A wire network of four cells at flux 1/12 per square

· 1 2 3
4 1 · ·
1 1 · ·

Equal digits mark the unit squares of one cell, and thin wires follow the cells' outlines. With f = 1/12 flux quanta per square, bound the lowest eigenvalue λ of (−i d/ds − a)², where a is the vector potential along a wire and junctions are Kirchhoff. In a superconductor, λ sets the Little–Parks shift of Tc.

Bounds are rounded outwards (lower ones down, upper ones up). Percentages come from the printed bounds.

From the picture's lower left corner, the junctions are at A(2, 3), B(3, 3), C(1, 2), D(2, 2), E(3, 2), F(0, 1). A ring of length P whose flux is δ from an integer costs at least (2πδ/P)². Share out each wire's kinetic energy among rings:

cells enclosed | wires | P | flux | level | share | share×level ≥
2 | AB AD BE DE | 4 | 1/12 | π²/576 | 1/6 | 0.0028
3 | BE BE′ | 4 | 1/12 | π²/576 | 1/2 | 0.0085
4 | CF CF′ | 4 | 1/12 | π²/576 | 1/3 | 0.0057
1, 2 | AB AC BE CF DE DF | 12 | 5/12 | 25π²/5184 | 1/6 | 0.0079
1, 4 | AC AD CF′ DF | 10 | 5/12 | π²/144 | 1/3 | 0.0228
2, 3 | AB AD BE′ DE | 6 | 1/6 | π²/324 | 1/6 | 0.0050
1, 2, 3 | AB AC BE′ CF DE DF | 14 | 1/2 | π²/196 | 1/3 | 0.0167
1, 2, 4 | AB AC BE CF′ DE DF | 12 | 1/2 | π²/144 | 1/6 | 0.0114

No wire's shares may exceed 1 in all, and each wire collects share×level from every ring through it. The phase θ is for later.

wire | cells beside it | ℓ | θ = 2πf∫x dy | share used | cost per probability
AB | 2 | 1 | 0 | 1 | 0.0028 + 0.0079 + 0.0050 + 0.0167 + 0.0114 = 0.0438
AC | 1 | 2 | −π/6 | 1 | 0.0079 + 0.0228 + 0.0167 + 0.0114 = 0.0588
AD | 1, 2 | 1 | −π/3 | 2/3 | 0.0028 + 0.0228 + 0.0050 = 0.0306
BE | 2, 3 | 1 | −π/2 | 1 | 0.0028 + 0.0085 + 0.0079 + 0.0114 = 0.0306
BE′ | 3 | 3 | −2π/3 | 1 | 0.0085 + 0.0050 + 0.0167 = 0.0302
CF | 1, 4 | 2 | −π/6 | 5/6 | 0.0057 + 0.0079 + 0.0167 = 0.0303
CF′ | 4 | 2 | 0 | 5/6 | 0.0057 + 0.0228 + 0.0114 = 0.0399
DE | 2 | 1 | 0 | 1 | 0.0028 + 0.0079 + 0.0050 + 0.0167 + 0.0114 = 0.0438
DF | 1 | 5 | −2π/3 | 1 | 0.0079 + 0.0228 + 0.0167 + 0.0114 = 0.0588

The cheapest wire bounds the whole, so λ ≥ 0.0302, set by BE′. From above, London's trial state has constant modulus. If its phase winds (0, 0, 0, 0) times around the cells, its loop currents 2πj obey Kirchhoff's equations, with lengths as resistances and winding − flux as the source:

10j₁ − j₂ − 2j₄ = −1/3
−j₁ + 4j₂ − j₃ = −1/12
−j₂ + 4j₃ = −1/12
−2j₁ + 4j₄ = −1/12

Thus j ≈ (−0.0461, −0.0401, −0.0309, −0.0439), and Σj×(right side) ≈ 0.024942. Times 4π², over the total length 18, this gives λ ≤ 0.05471. The windings (1, 0, 0, 0) give the next-lowest value, 0.1036.

Solving on each wire gives an exact count. The levels below k² number Σ⌊kℓ/π⌋ plus the negative pivots of the Hermitian matrix with diagonal Σ cot kℓ and off-diagonals −Σexp(iθ)/sin kℓ.

Here every kℓ is below π, so only the pivots count.

k | pivots, A to F | count
0.2295 | 10.6, 7.95, 5.48, 6.52, 0.570, 0.0024 | 0
0.2296 | 10.6, 7.95, 5.48, 6.52, 0.568, −0.0023 | 1

The count gives 0.052670 ≤ λ ≤ 0.052717. The rings reach 57% of that upper bound, and London's exceeds it by 3.8%.

The three methods at this and other fields:

flux f | rings' bound, best shares | λ | London's bound | windings
1/16 | 0.0179 | 0.0303 to 0.0304 | 0.0308 | (0, 0, 0, 0)
1/12 | 0.0310 | 0.052670 to 0.052717 | 0.0548 | (0, 0, 0, 0)
1/8 | 0.0385 | 0.0696 to 0.0697 | 0.0708 | (1, 0, 0, 0)
3/16 | 0.0235 | 0.0646 to 0.0647 | 0.0729 | (1, 0, 0, 0)
1/4 | 0.0554 | 0.105 to 0.106 | 0.137 | (1, 0, 0, 0)
3/8 | 0.0831 | 0.169 to 0.170 | 0.292 | (2, 0, 0, 0)
1/2 | 0.0945 | 0.179 to 0.180 | 0.363 | (2, 0, 1, 1)